Two-sided bounds for a Dirac particle in the Yukawa potential

In the continuum in three dimensions (ħ = c = 1, unit mass), the radial Dirac equations are G′ + κG/r = (1 + E − V)F and F′ − κF/r = (1 − E + V)G, with V = −0.3e^(−0.06r)/r. The less singular solution is taken at r = 0. Bound the lowest level above −1 for κ = −1 (1s1/2) and κ = −2 (2p3/2). Errors are relative to the binding energy 1 − E.

Bounds are rounded outwards (lower ones down, upper ones up). Errors come from the printed numbers.

Eliminating F shows that Q = ∫[(G′ + κG/r)²/(1 + E − V) + (1 − E + V)G²] dr vanishes on an eigenfunction. Its denominator is positive for E > −1, as V ≤ 0. Completing the square with any guess y(r) for −F/G gives Q ≥ ∫(1 + y²)(L − E)G² dr, where L = V + (1 − y² + y′ − 2κy/r)/(1 + y²). So E ≥ inf L. Since Q falls as E rises, any G with Q < 0 at a trial energy under 1 puts a level below it (Talman's minimax). Averages are taken in G². From a simple start, and with coefficients from convex optimization, each step adds the term that does best and can be rounded and proved in interval arithmetic, with near ties going to the shorter formula. A few of the others, picked by rank, are compared with it, using unrounded and uncertified optima. The tables give L at a few radii, the lower bound's error, and the time to round and prove it. Errors are measured from the middle of a validated node count's interval.

Take κ = −1 (1s1/2). As V ≥ −0.3/r, E ≥ √(1 − 0.3²) ≥ 0.9539 (52%).
1. With y = 0.154, L = V + (0.976284 + 0.308/r)/1.023716 ≥ 0.9536, tightest at r = ∞.
2. Adding r/(20 + r) removes 97% of the error. That gain would be 99% as large with e^(−0.05r) and 25% with r/√(0.25 + r²). With y = 0.1554 − 0.031r/(20 + r), y′ + 2y/r = 0.3108/r − 0.062(30 + r)/(20 + r)² and L ≥ 0.96917, tightest at r ≈ 2.9.
3. Adding e^(−0.1r) removes 96% of the error. That gain would be 99% as large with r e^(−0.05r) and 44% with r e^(−0.5r). With y = 0.182 − 0.0753r/(20 + r) − 0.02832e^(−0.1r), y′ + 2y/r = 0.364/r − 0.1506(30 + r)/(20 + r)² + 0.002832(r − 20)e^(−0.1r)/r and L ≥ 0.969578, tightest at r ≈ 1.9 and 8.3.
4. Adding r e^(−0.2r) removes 98% of the error. That gain would be 99% as large with e^(−0.2r) and 55% with r/(2 + r). With y = 0.168 − 0.048974r/(20 + r) − 0.014464e^(−0.1r) + 0.00017735r e^(−0.2r), y′ + 2y/r = 0.336/r − 0.097948(30 + r)/(20 + r)² + 0.0014464(r − 20)e^(−0.1r)/r + 0.00003547(15 − r)e^(−0.2r) and L ≥ 0.96959404, tightest at r ≈ 2.8 and 9.2.
A node count gives 0.969594370 < E < 0.969594371.
step | L(0.7) | L(2.2) | L(4.4) | L(7.9) | L(10) | error | time
1 | 0.9725 | 0.9709 | 0.9697 | 0.9681 | 0.9673 | 53% | 20 ms
2 | 0.97185 | 0.96925 | 0.96932 | 0.96983 | 0.97006 | 1.4% | 90 ms
3 | 0.969699 | 0.969580 | 0.969593 | 0.969579 | 0.969586 | 0.054% | 0.2 s
4 | 0.96959484 | 0.96959409 | 0.96959418 | 0.96959413 | 0.96959411 | 0.0011% | 0.4 s
G = r e^(−0.31r) has ⟨V⟩ = −89373/1156000 ≈ −0.0773123 and ⟨0.31²/(1.96971 − V)⟩ ≈ 0.0470178, whose sum is below −0.03029, so E ≤ 0.96971 (0.38%). G = r^0.95 e^(−0.291r) has ⟨V⟩ ≈ −0.076265436 and ⟨(0.05/r + 0.291)²/(1.9695987 − V)⟩ ≈ 0.045864087, whose sum is below −0.0304013, so E ≤ 0.9695987 (0.014%). The Schrödinger equation gives about 0.970587, rest mass included, which these bounds exclude even without the node count.

Take κ = −2 (2p3/2). As V ≥ −0.3/r, E ≥ √(1 − (0.3/2)²) ≥ 0.9886 (2850%).
1. With y = −0.0056 + 4.123/(50 + r), y′ + 4y/r = −0.0224/r + 4.123(200 + 3r)/(r(50 + r)²) and L ≥ 0.999596, tightest at r ≈ 13 and 43.
2. Adding r/√(2500 + r²) removes 65% of the error. That gain would be 85% as large with r e^(−0.1r). With y = 0.016 + 2.98/(50 + r) − 0.01446r/√(2500 + r²), y′ + 4y/r = 0.064/r + 2.98(200 + 3r)/(r(50 + r)²) − 0.05784(3125 + r²)/(2500 + r²)^(3/2) and L ≥ 0.9996071, tightest at r ≈ 7.8 and 32.
3. Adding r e^(−0.02r) removes 90% of the error. That gain would be 98% as large with e^(−0.01r). With y = 0.0254 + 2.5055/(50 + r) − 0.01783r/√(2500 + r²) − 0.0001003r e^(−0.02r), y′ + 4y/r = 0.1016/r + 2.5055(200 + 3r)/(r(50 + r)²) − 0.07132(3125 + r²)/(2500 + r²)^(3/2) + 0.000002006(r − 250)e^(−0.02r) and L ≥ 0.99961239, tightest at r ≈ 8.2 and 23.
A node count gives 0.999612992 < E < 0.999612993.
step | L(6) | L(13) | L(25) | L(44) | L(90) | error | time
1 | 0.999736 | 0.999597 | 0.999608 | 0.999597 | 0.999697 | 4.4% | 90 ms
2 | 0.9996098 | 0.9996106 | 0.9996084 | 0.9996111 | 0.9996805 | 1.5% | 0.2 s
3 | 0.99961356 | 0.99961286 | 0.99961244 | 0.99961286 | 0.99962026 | 0.16% | 0.4 s
G = r² e^(−0.1r) has ⟨V⟩ = −150/28561 ≈ −0.00525192 and ⟨0.1²/(1.999736 − V)⟩ ≈ 0.00498762, whose sum is below −0.000264, so E ≤ 0.999736 (32%). G = r^1.61 e^(−0.0812r) has ⟨V⟩ ≈ −0.00549749 and ⟨(0.39/r + 0.0812)²/(1.999657 − V)⟩ ≈ 0.00515424, whose sum is below −0.000343, so E ≤ 0.999657 (11%).

Without the node counts, the best bounds above put E(−2) − E(−1) between 0.030013 and 0.030063.